Solvable potentials from below for a well with exponential walls

(a) A particle on the line has H = −d²/dx² + V with V = e^(−3x) + (1/4)e^(2x) (ħ²/2m = 1). E₀ < E₁ < … are its levels. Bound the first levels from below, each by its own solvable potential, and enclose the spacing E₁ − E₀.
(b) As in (a), with V = e^(−3x) + e^(2x).

Bounds are rounded outwards (lower ones down, upper ones up). Percentages and bounds on E₁ − E₀ come from the rounded numbers as printed.

(a) Put y = e^(−x) > 0, so that y′ = −y and V = y³ + 1/(4y²).

By the min–max principle, V ≥ V₀ + C everywhere puts each level at least C above the matching level of V₀. The best V₀ can differ for each n.

Level n = 0. The Morse potential V₀ = 121y²/25 − 187y/25 has levels eₙ = −(6/5 − n)² for n < 6/5, and a continuum from 0. Since
  y²(V − V₀ − 18/5) = y⁵ − 121y⁴/25 + 187y³/25 − 18y²/5 + 1/4 = (y − 2)²[y(y − 1/2)² + (9/64)(y − 2/3)² + y²/160] + 21y⁴/1600 + y³/200 ≥ 0
min–max gives E₀ ≥ −36/25 + 18/5 = 54/25.

Level n = 1. The Morse potential V₀ = 25y²/4 − 25y/2 has levels eₙ = −(2 − n)² for n < 2, and a continuum from 0. Since
  y²(V − V₀ − 45/8) = y⁵ − 25y⁴/4 + 25y³/2 − 45y²/8 + 1/4 = (y − 2/5)²[y(y − 109/40)² + 887y/1600 + 2443/3000] + (49/60)(y − 67/175)² ≥ 0
min–max gives E₁ ≥ −1 + 45/8 = 37/8.

Level n = 2. The Morse potential V₀ = 9y² − 24y has levels eₙ = −(7/2 − n)² for n < 7/2, and a continuum from 0. Since
  y²(V − V₀ − 9) = y⁵ − 9y⁴ + 24y³ − 9y² + 1/4 = (y − 3/10)²[y(y − 21/5)² + 593y/675 + 25/9] + 949y³/2700 + 67y²/750 ≥ 0
min–max gives E₂ ≥ −9/4 + 9 = 27/4.

Upper bounds. The eigenvalues of H on any two-dimensional subspace, its Ritz values, lie above E₀ and E₁ in turn. Take φ = y^(5/2) e^(−4y) and the orthogonal χ = (y − 5/8)φ. Matrix elements are taken as (g, Hh) = ∫(g′h′ + Vgh). Averaging over the normalized φ², ⟨yⁿ⁺¹⟩/⟨yⁿ⟩ = (n + 5)/8, so ⟨1/y²⟩ = 16/3, ⟨1/y⟩ = 2, ⟨y⟩ = 5/8, ⟨y²⟩ = 15/32, ⟨y³⟩ = 105/256, ⟨y⁴⟩ = 105/256 and ⟨y⁵⟩ = 945/2048. Then
  (φ, Hφ) = ⟨y³ + 16y² − 20y + 25/4 + 1/(4y²)⟩ = 105/256 + 15/2 − 25/2 + 25/4 + 4/3 = 2299/768
  (φ, Hχ) = ⟨y⁴ + 123y³/8 − 34y² + 85y/4 − 125/32 + 1/(4y) − 5/(32y²)⟩ = 105/256 + 12915/2048 − 255/16 + 425/32 − 125/32 + 1/2 − 5/6 = −1103/6144
  (χ, Hχ) = ⟨y⁵ + 59y⁴/4 − 3047y³/64 + 97y²/2 − 75y/4 + 689/256 − 5/(16y) + 25/(256y²)⟩ = 945/2048 + 6195/1024 − 319935/16384 + 1455/64 − 375/32 + 689/256 − 5/8 + 25/48 = 28843/49152
  ‖χ‖² = ⟨y² − 5y/4 + 25/64⟩ = 15/32 − 25/32 + 25/64 = 5/64
The Ritz values solve (E − 2299/768)(E − 28843/3840) = 1216609/2949120, so E₀ ≤ 6723/1280 − √((4337/1920)² + 1216609/2949120) < 2.91 and E₁ ≤ 6723/1280 + √((4337/1920)² + 1216609/2949120) < 7.61.

So 2.16 ≤ E₀ ≤ 2.91 and 4.62 ≤ E₁ ≤ 7.61, which gives 1.71 ≤ E₁ − E₀ ≤ 5.45. Numerically (not certified) the levels are 2.762, 7.037 and 12.201, so the lower bounds 2.16, 4.62 and 6.75 miss by 14%, 57% and 128% of the first spacing.

(b) Put y = e^(−x) > 0, so that y′ = −y and V = y³ + 1/y².

Level n = 0. The Morse potential V₀ = 25y²/4 − 105y/8 has levels eₙ = −(17/8 − n)² for n < 17/8, and a continuum from 0. Since
  y²(V − V₀ − 212/25) = y⁵ − 25y⁴/4 + 105y³/8 − 212y²/25 + 1 = y(y − 2/3)²[(y − 59/24)² + 47/576] + (2527/1350)(y − 525/722)² + 89/8664 ≥ 0
min–max gives E₀ ≥ −289/64 + 212/25 = 6343/1600.

Level n = 1. The Morse potential V₀ = 64y²/9 − 152y/9 has levels eₙ = −(8/3 − n)² for n < 8/3, and a continuum from 0. Since
  y²(V − V₀ − 31/3) = y⁵ − 64y⁴/9 + 152y³/9 − 31y²/3 + 1 = y(y − 2/3)²[(y − 26/9)² + 32/81] + (35/9)(y − 1/2)² + y/243 + 1/36 ≥ 0
min–max gives E₁ ≥ −25/9 + 31/3 = 68/9.

Level n = 2. The Morse potential V₀ = 9y² − 27y has levels eₙ = −(4 − n)² for n < 4, and a continuum from 0. Since
  y²(V − V₀ − 61/4) = y⁵ − 9y⁴ + 27y³ − 61y²/4 + 1 = (y − 1/2)²[y(y − 4)² + 11y/4 + 7/32] + (169/32)(y − 11/26)² ≥ 0
min–max gives E₂ ≥ −4 + 61/4 = 45/4.

Upper bounds. Take φ = y^(7/2) e^(−4y) and the orthogonal χ = (y − 7/8)φ. Averaging over the normalized φ², ⟨yⁿ⁺¹⟩/⟨yⁿ⟩ = (n + 7)/8, so ⟨1/y²⟩ = 32/15, ⟨1/y⟩ = 4/3, ⟨y⟩ = 7/8, ⟨y²⟩ = 7/8, ⟨y³⟩ = 63/64, ⟨y⁴⟩ = 315/256 and ⟨y⁵⟩ = 3465/2048. Then
  (φ, Hφ) = ⟨y³ + 16y² − 28y + 49/4 + 1/y²⟩ = 63/64 + 14 − 49/2 + 49/4 + 32/15 = 4673/960
  (φ, Hχ) = ⟨y⁴ + 121y³/8 − 46y² + 161y/4 − 343/32 + 1/y − 7/(8y²)⟩ = 315/256 + 7623/512 − 161/4 + 1127/32 − 343/32 + 4/3 − 28/15 = −1261/7680
  (χ, Hχ) = ⟨y⁵ + 57y⁴/4 − 4047y³/64 + 177y²/2 − 49y + 2657/256 − 7/(4y) + 49/(64y²)⟩ = 3465/2048 + 17955/1024 − 254961/4096 + 1239/16 − 343/8 + 2657/256 − 7/3 + 49/30 = 25009/20480
  ‖χ‖² = ⟨y² − 7y/4 + 49/64⟩ = 7/8 − 49/32 + 49/64 = 7/64
The Ritz values solve (E − 4673/960)(E − 25009/2240) = 1590121/6451200, so E₀ ≤ 53869/6720 − √((10579/3360)² + 1590121/6451200) < 4.83 and E₁ ≤ 53869/6720 + √((10579/3360)² + 1590121/6451200) < 11.21.

So 3.96 ≤ E₀ ≤ 4.83 and 7.55 ≤ E₁ ≤ 11.21, which gives 2.72 ≤ E₁ − E₀ ≤ 7.25. Numerically (not certified) the levels are 4.708, 10.697 and 17.668, so the lower bounds 3.96, 7.55 and 11.25 miss by 12%, 53% and 107% of the first spacing.